A Delsarte–Yudin test of the axes through an extended cyclic code of length 7 and dimension 3 over GF(5) as a ground state of 1/r⁴ on ℝP²⁷

N = 125 undirected axes in ℝ²⁸ act as classical particles. Two at an angle θ have the distance r = sin θ. The energy E sums 1/r⁴ over all 7750 pairs, and E₀ is its minimum. The candidate is the axes through the sequences of length 6 over GF(5) that obey the linear recurrence with characteristic polynomial z³ + 3z² + 2z + 4, each followed by its sum, with each symbol replaced by a vertex of a regular simplex in ℝ⁴ centred at 0 and the whole vector normalized.

Bounds are rounded outwards (lower ones down, upper ones up). Unlike other decimals, differences from a bound (also as percentages) use its printed value.

Words that differ in w places have the inner product 1 − (5/28)w. The code is linear, and listing it gives each word's partners as 12 at w = 4, 48 at w = 5, 36 at w = 6, 28 at w = 7. For axes these inner products are squared.

With t = cos²θ, a pair has f(t) = 1/(1 − t)². The zonal polynomials of ℝP²⁷ are P₁ = (28t − 1)/27, P₂ = (320t² − 60t + 1)/261, P₃ = (13056t³ − 5440t² + 480t − 5)/8091, … Decimals are calculated from unrounded values, and then rounded.
t | partners n | f | P₁ | P₂ | P₃
1/196 | 36 | 38416/38025 | −2/63 | 562/208887 | −0.00033258
9/784 | 48 | 614656/600625 | −19/756 | 1697/1253322 | −2.3104×10⁻⁵
1/16 | 28 | 256/225 | 1/36 | −1/174 | 37/43152
4/49 | 12 | 2401/2025 | 1/21 | −471/69629 | 0.00062223
So E/N = ½ Σ n f = 65.7887. The candidate's structure factors S_k = 1 + Σ n P_k are S₁ = 0, S₂ = 6625/7203, S₃ = 1.0184, so it's a 1-design. Any configuration's S_k are sums of squares, and for h = Σ c_k P_k,
2E/N = 125c₀ − h(1) + Σ n (f − h) + Σ_(k≥1) c_k S_k.
A bound needs h ≤ f and c₁, c₂, … ≥ 0.

Interpolating f at its own 1/196, 1/196, 9/784, 9/784, 1/16, 1/16, 4/49, 4/49 gives Newton coefficients 38416/38025, 2.03093, 3.0884, 4.17015, 5.62449, 7.25421, 9.29378, 11.6386, and h = 1.08521 + 2.71149 P₁ + 4.92415 P₂ + 7.47382 P₃ + 9.18608 P₄ + 8.18889 P₅ + 4.49405 P₆ + 1.10953 P₇. It proves E₀/N ≥ 48.23, and misses the candidate by (c₂S₂ + c₃S₃ + c₄S₄ + c₅S₅ + c₆S₆ + c₇S₇)/2 ≈ 18.

With S₁ = 0 the 124 partners have the mean t = 97/3472, so Jensen's inequality suggests a tangent nearby. At t = 1/30, f = 900/841 and f′ = 54000/24389, so the tangent is h = 183600/170723 + (364500/170723) P₁. The slack f − h = (900/24389)(t − 1/30)²(89 − 60t)/(1 − t)² is nonnegative on [0, 1). Hence E₀/N ≥ (125c₀ − h(1))/2 = (125 × 183600/170723 − 2700/841)/2, and
65.608 ≤ E₀/N ≤ 65.789.

These bounds differ by 0.181, which is 12% of the 1.49 saved over random positions. Of the slack, 26.4% comes from t = 1/196, 21.3% from t = 9/784, 23.7% from t = 1/16 and 28.6% from t = 4/49. The candidate is not a ground state: numerical descent reaches a verified E/N ≤ 65.649, which is below the candidate's E/N by 0.140, or 77% of the gap. So 65.608 ≤ E₀/N ≤ 65.649.